The second gap of the optical superlattice 0.4 cos 2x − 0.8 cos 4x + cos 6x

An atom on the infinite line has H = −d²/dx² + V with V = 0.4 cos 2x − 0.8 cos 4x + cos 6x, of period π, in recoil units. Bound the gap between bands 2 and 3.

Bounds are rounded outwards (lower ones down, upper ones up). Percentages, and bounds on the gap for this V, come from the printed numbers.

V is even, so by Floquet theory gap n lies between the levels aₙ and bₙ that grow out of cos nx and sin nx. Here they are a₂ and b₂, of period π. Adding the amplitudes gives V ≥ v = −2.2.

a₂ is the second level among 1, cos 2x, cos 4x, …, where
V × 1 = 0.4 cos 2x − 0.8 cos 4x + cos 6x
V cos 2x = 0.2 − 0.4 cos 2x + 0.7 cos 4x − 0.4 cos 6x + 0.5 cos 8x
V cos 4x = −0.4 + 0.7 cos 2x + 0.2 cos 6x − 0.4 cos 8x + 0.5 cos 10x
Twice the mean of f(H − E)g, for f and g up to cos 4x, is the matrix

  [−2E, 0.4, −0.8]
  [0.4, 3.6 − E, 0.7]
  [−0.8, 0.7, 16 − E]

At E = 3.588 its pivots in Gaussian elimination (exact in sign) are −7.18, 0.0343 and −0.0236. As two are negative, min–max gives a₂ < 3.588. On the omitted waves H − E ≥ q² + v − E, where q ≥ 6 is the wave number. So the Schur complement is at least the matrix minus Σ uuᵀ/(q² + v − E), with u each wave's column of couplings. For the lower bound take E = 3.579:

omitted | u | denominator
cos 6x | (1, −0.4, 0.2) | 36 − 2.2 − 3.579 = 30.221
cos 8x | (0, 0.5, −0.4) | 64 − 2.2 − 3.579 = 58.221
cos 10x | (0, 0, 0.5) | 100 − 2.2 − 3.579 = 94.221

The entries that change are
(1, 1): −7.158 − 1/30.221 ≈ −7.19109
(1, 2): 0.4 + 0.4/30.221 ≈ 0.41324
(1, 3): −0.8 − 0.2/30.221 ≈ −0.80662
(2, 2): 0.021 − 0.16/30.221 − 0.25/58.221 ≈ 0.01141
(2, 3): 0.7 + 0.08/30.221 + 0.2/58.221 ≈ 0.70608
(3, 3): 12.421 − 0.04/30.221 − 0.16/58.221 − 0.25/94.221 ≈ 12.41427

The pivots become −7.19, 0.0352 and 0.125. As only one is negative, a₂ ≥ 3.579.

b₂ is the lowest level among sin 2x, sin 4x, sin 6x, …, where
V sin 2x = 0.4 sin 2x − 0.3 sin 4x − 0.4 sin 6x + 0.5 sin 8x
V sin 4x = −0.3 sin 2x + 0.2 sin 6x − 0.4 sin 8x + 0.5 sin 10x
V sin 6x = −0.4 sin 2x + 0.2 sin 4x + 0.2 sin 8x − 0.4 sin 10x + 0.5 sin 12x
Up to sin 6x the matrix is

  [4.4 − E, −0.3, −0.4]
  [−0.3, 16 − E, 0.2]
  [−0.4, 0.2, 36 − E]

At E = 4.388 its pivots are 0.0120, 4.11 and −5.08. As one is negative, b₂ < 4.388. For the lower bound take E = 4.383:

omitted | u | denominator
sin 8x | (0.5, −0.4, 0.2) | 64 − 2.2 − 4.383 = 57.417
sin 10x | (0, 0.5, −0.4) | 100 − 2.2 − 4.383 = 93.417
sin 12x | (0, 0, 0.5) | 144 − 2.2 − 4.383 = 137.417

The entries that change are
(1, 1): 0.017 − 0.25/57.417 ≈ 0.012646
(1, 2): −0.3 + 0.2/57.417 ≈ −0.296517
(1, 3): −0.4 − 0.1/57.417 ≈ −0.401742
(2, 2): 11.617 − 0.16/57.417 − 0.25/93.417 ≈ 11.611537
(2, 3): 0.2 + 0.08/57.417 + 0.2/93.417 ≈ 0.203534
(3, 3): 31.617 − 0.04/57.417 − 0.16/93.417 − 0.25/137.417 ≈ 31.612771

The pivots become 0.0126, 4.66 and 0.618. As none is negative, b₂ ≥ 4.383.

So 0.795 ≤ b₂ − a₂ ≤ 0.809. With other numbers of waves in each sector:

waves | a₂ | b₂ | uncertainty/gap | time
2 | [3.572, 3.623] | [4.3827, 4.3923] | 7.5% | 8 ms
3 | [3.5793, 3.5880] | [4.3830, 4.3874] | 1.6% | 7 ms
4 | [3.5795, 3.5843] | [4.3832545, 4.3832558] | 0.60% | 2 ms
5 | [3.579742, 3.579755] | [4.38325457, 4.38325533] | 0.0017% | 7 ms
6 | [3.57974306, 3.57974374] | [4.38325458, 4.38325468] | 9.7×10⁻⁵% | 7 ms

The gap therefore lies in [0.80351084, 0.80351162]. Against b₂ ≈ 4.383255, the upper bound from three waves, 4.387318, is 0.004063 too high and the lower one, 4.383099, is 0.000156 too low. Using the smallest denominator throughout would leave it 0.000157 too low. Aronszajn's projection of V − v on the same waves leaves it 0.000142 too low.

Perturbatively, a₂ − b₂ is about twice the amplitude for scattering from wave number −2 to 2. Keeping only forward steps:
−2 → 0 → 2: 0.2×0.2/4 ≈ 0.0100
−2 → 2: −0.4
Twice their sum is about −0.780, which is 0.971 times the true value.

Changing one amplitude:

amplitude of cos 6x | a₂ − b₂
−1 | [−0.747, −0.746]
0 | [−0.777, −0.776]
0.5 | [−0.791, −0.790]
1 | [−0.804, −0.803]
2 | [−0.828, −0.827]
3 | [−0.849, −0.848]